Contact wells on a ring

(a) A particle on a ring of length 7 has H = −d²/dx² − Σgᵢδ(x − xᵢ) (ħ²/2m = 1), with g = (1, 3/2, 1/2, 1, 3) at the points 0, 1, 3, 5, 6. Enclose the lowest energy E₀.
(b) As in (a), with g = (3, 3/2, 1/2, 1, 3).

Bounds are rounded outwards (lower ones down, upper ones up). Gaps and percentages come from the rounded numbers as printed.

(a) At fixed values v on the wells, the least ∫(ψ′² + κ²ψ²) is κv·Mv. A stretch of length L adds coth κL to M's diagonal at both ends and −1/sinh κL between them. So E₀ ≥ −κ² exactly when κM − diag g ≥ 0, and as no off-diagonal entry is positive it is enough that κ(Mv)ᵢ ≥ gᵢvᵢ for one positive v. Rational e^κ makes M rational.

κ = ln 8 gives (coth, 1/sinh) = (65/63, 16/63) for L = 1 and (4097/4095, 128/4095) for L = 2. With v = (1, 1, 1, 1, 1),
  (14/9) ln 8 ≥ 1, as (Mv)₁ = 130/63 − 16/63 − 16/63 = 14/9
  (1022/585) ln 8 ≥ 3/2, as (Mv)₂ = −16/63 + 2774/1365 − 128/4095 = 1022/585
  (126/65) ln 8 ≥ 1/2, as (Mv)₃ = −128/4095 + 8194/4095 − 128/4095 = 126/65
  (1022/585) ln 8 ≥ 1, as (Mv)₄ = −128/4095 + 2774/1365 − 16/63 = 1022/585
  (14/9) ln 8 ≥ 3, as (Mv)₅ = −16/63 − 16/63 + 130/63 = 14/9
so E₀ ≥ −ln²8 > −4.33.

κ = ln 5 gives (coth, 1/sinh) = (13/12, 5/12) for L = 1 and (313/312, 25/312) for L = 2. With v = (2, 1, 1, 2, 6),
  (17/12) ln 5 ≥ 2, as (Mv)₁ = 13/3 − 5/12 − 5/2 = 17/12
  (61/52) ln 5 ≥ 3/2, as (Mv)₂ = −5/6 + 217/104 − 25/312 = 61/52
  (551/312) ln 5 ≥ 1/2, as (Mv)₃ = −25/312 + 313/156 − 25/156 = 551/312
  (497/312) ln 5 ≥ 2, as (Mv)₄ = −25/312 + 217/52 − 5/2 = 497/312
  (34/3) ln 5 ≥ 18, as (Mv)₅ = −5/6 − 5/6 + 13 = 34/3
so E₀ ≥ −ln²5 > −2.60.

κ = ln(9/2) gives (coth, 1/sinh) = (85/77, 36/77) for L = 1 and (6577/6545, 648/6545) for L = 2. Then v = (1, 0, 0, 1, 3) has Mv = (62/77, −36/77, −648/6545, 4622/6545, 438/77), and κv·Mv = (62/77 + 4622/6545 + 1314/77) ln(9/2) < 1 + 1 + 27 = Σgv². So E₀ ≤ −ln²(9/2) < −2.26.

So −2.60 ≤ E₀ ≤ −2.26, a gap of 14% of |E₀|. Numerically (uncertified) E₀ ≈ −2.460. On the same scale the lower bounds −4.33 and −2.60 miss it by 76% and 5.7%, and the upper by 8.1%.

(b) κ = ln 8 gives (coth, 1/sinh) = (65/63, 16/63) for L = 1 and (4097/4095, 128/4095) for L = 2. With v = (1, 1, 1, 1, 1),
  (14/9) ln 8 ≥ 3, as (Mv)₁ = 130/63 − 16/63 − 16/63 = 14/9
  (1022/585) ln 8 ≥ 3/2, as (Mv)₂ = −16/63 + 2774/1365 − 128/4095 = 1022/585
  (126/65) ln 8 ≥ 1/2, as (Mv)₃ = −128/4095 + 8194/4095 − 128/4095 = 126/65
  (1022/585) ln 8 ≥ 1, as (Mv)₄ = −128/4095 + 2774/1365 − 16/63 = 1022/585
  (14/9) ln 8 ≥ 3, as (Mv)₅ = −16/63 − 16/63 + 130/63 = 14/9
so E₀ ≥ −ln²8 > −4.325.

κ = ln 6 gives (coth, 1/sinh) = (37/35, 12/35) for L = 1 and (1297/1295, 72/1295) for L = 2. With v = (31, 9, 1, 7, 30),
  (1826/35) ln 6 ≥ 93, as (Mv)₁ = 2294/35 − 108/35 − 72/7 = 1826/35
  (10158/1295) ln 6 ≥ 27/2, as (Mv)₂ = −372/35 + 23994/1295 − 72/1295 = 10158/1295
  (206/185) ln 6 ≥ 1/2, as (Mv)₃ = −648/1295 + 2594/1295 − 72/185 = 206/185
  (1054/259) ln 6 ≥ 7, as (Mv)₄ = −72/1295 + 2666/185 − 72/7 = 1054/259
  (252/5) ln 6 ≥ 90, as (Mv)₅ = −372/35 − 12/5 + 444/7 = 252/5
so E₀ ≥ −ln²6 > −3.211.

κ = ln(11/2) gives (coth, 1/sinh) = (125/117, 44/117) for L = 1 and (14657/14625, 968/14625) for L = 2. Then v = (2, 1, 0, 0, 2) has Mv = (368/117, 19282/14625, −968/14625, −88/117, 412/117), and κv·Mv = (736/117 + 19282/14625 + 824/117) ln(11/2) < 12 + 3/2 + 12 = Σgv². So E₀ ≤ −ln²(11/2) < −2.906.

So −3.211 ≤ E₀ ≤ −2.906, a gap of 9.6% of |E₀|. Numerically (uncertified) E₀ ≈ −3.1838. On the same scale the lower bounds −4.325 and −3.211 miss it by 36% and 0.85%, and the upper by 8.7%.